A donor in a prolate valley and a parabolic well

The masses along x, y and z are 1, 1 and 10. In effective atomic units H = ½p_x² + ½p_y² + 0.05p_z² + 0.0125z² − 1/r. Enclose E, the second level with L_z = m = 0 and even parity under z → −z, in the 3D continuum.

Bounds are rounded outwards (lower ones down, upper ones up). Gaps and percentages come from the printed numbers.

Without the attraction the spectrum starts at E₀ = 0.025, the zero-point energy of the well.

Lowering every inverse mass to 0.1 and dropping the harmonic term leaves a Coulomb level with n = 2, so E ≥ −1/(2·0.1·2²) ≥ −1.2500.

To prove E ≥ ε, show that H − ε has at most one negative eigenvalue. For a share t of the kinetic energy, write H − ε = [t(p² + λ²)/2 − 1/r] + W. The bracket is diagonal in the Sturmians, which are Coulomb functions with the common exponent λ and ⟨1/r⟩ = 1. Its entries are tλn − 1, with n = radial nodes + ℓ + 1, so only the first few are negative. W is a sum of squares ‖Xψ‖². Projecting each Xψ on a few Sturmians can only lower it, and leaves a finite matrix (Bazley–Fox).

Take t = 0.1, λ = 3.6 and ε = −0.6481, so that W = 0.45(p_x² + p_y²) + 0.0125z² + 0.0001. Drop the last term, which is positive. Let c₁ to c₈ be ψ's coefficients on (nℓ) = 1s, 2s, 3s, 3d, 4s, 4d, 5s, 5d. The bracket is nonnegative on all others, and on these it gives
  −0.64c₁² − 0.28c₂² + 0.08c₃² + 0.08c₄² + 0.44c₅² + 0.44c₆² + 0.8c₇² + 0.8c₈².
Projected on n ≤ 3, the term in p_x² + p_y² adds
  0.9720(c₁ + (√2/3)c₂ − (√3/3)c₃ + (√6/3)c₄ − (1/3)c₅ + (1/3)c₆)²
  + 1.080(c₂ − (√2/2)c₅ + (√2/2)c₆)².
The term in z² adds
  2.679e-4(c₁ − (3√2/2)c₂ + √3 c₃ + √6 c₄ − (1/2)c₅ − c₆)²
  + 6.698e-4(c₂ − 2.449c₃ − (4√3/5)c₄ + 2.121c₅ + 2.546c₆ − 0.6325c₇ − 1.058c₈)².
The sum has the diagonal 0.332, 1.02, 0.409, 0.731, 1.09, 1.09, 0.800, 0.801. Eliminating c₈ down to c₁ gives the pivots 0.801, 0.800, 1.09, 0.711, 0.650, 0.125, 0.035, −0.570. With only one negative pivot, E ≥ −0.6481.

Now every square is projected on n ≤ N + 1 and ℓ ≤ max ℓ + 1. The upper bound is Rayleigh–Ritz's on n ≤ N, with its own λ, and both are checked in interval arithmetic.
N | max ℓ | functions | λ | t | lower | upper | gap/binding | seconds, given λ
2 | 1 | 2 | 3.5 | 0.099 | −0.65 | −0.10 | 1.8 | 0.05
3 | 2 | 4 | 3.5 | 0.098 | −0.61 | −0.14 | 1.6 | 0.06
5 | 4 | 9 | 3 | 0.089 | −0.40 | −0.232 | 0.56 | 0.07
7 | 6 | 16 | 2.5 | 0.099 | −0.317 | −0.261 | 0.19 | 0.06
10 | 9 | 30 | 3 | 0.065 | −0.2841 | −0.2731 | 0.036 | 0.06
14 | 13 | 56 | 3 | 0.063 | −0.2783 | −0.27615 | 0.0071 | 0.07
20 | 17 | 108 | 4 | 0.036 | −0.27691 | −0.276528 | 0.0013 | 0.08
28 | 21 | 198 | 5 | 0.023 | −0.276665 | −0.276574 | 3.0e-4 | 0.1
40 | 27 | 378 | 6 | 0.016 | −0.276603 | −0.2765804 | 7.5e-5 | 0.4
55 | 35 | 684 | 8 | 0.0093 | −0.2765872 | −0.2765810 | 2.1e-5 | 1
The binding energy obeys 0.3015810 ≤ E₀ − E ≤ 0.3015872, and relative gaps use its lower end. The earlier lower bounds fall short of the best upper one by 323% (heaviest mass) and 123% (the worked projection).

At N = 28 and ε = −0.276665, W = 0.4885(p_x² + p_y²) + 0.0385|p_z − ½iz|² + 0.002875z² + 0.008415. Without the term in p_x² + p_y², the bound is −3.5; without |p_z − ½iz|², the bound is −0.49; without z², the bound is −0.2810.

Keeping only the lowest angular momenta, at N = 28 and the same λ, with t searched afresh:
max ℓ | its weight in ψ at N = 55 (uncertified) | lower | upper
0 | 0.7211 | −0.64 | −0.11
2 | 0.1871 | −0.42 | −0.211
4 | 0.0652 | −0.318 | −0.252
6 | 0.0195 | −0.2863 | −0.2688
8 | 0.0053 | −0.2791 | −0.2742

The best Ritz function's moments (uncertified) are ⟨1/r⟩ ≈ 0.627, ⟨x² + y²⟩ ≈ 5.18, ⟨z²⟩ ≈ 1.48, ⟨p_x² + p_y²⟩ ≈ 0.394 and ⟨p_z²⟩ ≈ 2.70.

Other levels, bounded the same way:
sector | level | lower | upper | level − E ≥ | ≤
m = 1, even in z | 1 | −0.16527 | −0.16526 | 0.11131 | 0.11133
m = 2, even in z | 1 | −0.05213 | −0.05210 | 0.22445 | 0.22449
m = 0, even in z | 1 | −0.92140 | −0.92137 | −0.64482 | −0.64478

Varying the coefficient of z²:
coefficient of z² | E₀ | binding at least | at most
0.002 | 0.01 | 0.30329 | 0.30332
0.008 | 0.02 | 0.30342 | 0.30346
0.0125 | 0.025 | 0.30158 | 0.30159
0.032 | 0.04 | 0.29050 | 0.29054
So the binding energy isn't monotonic in it.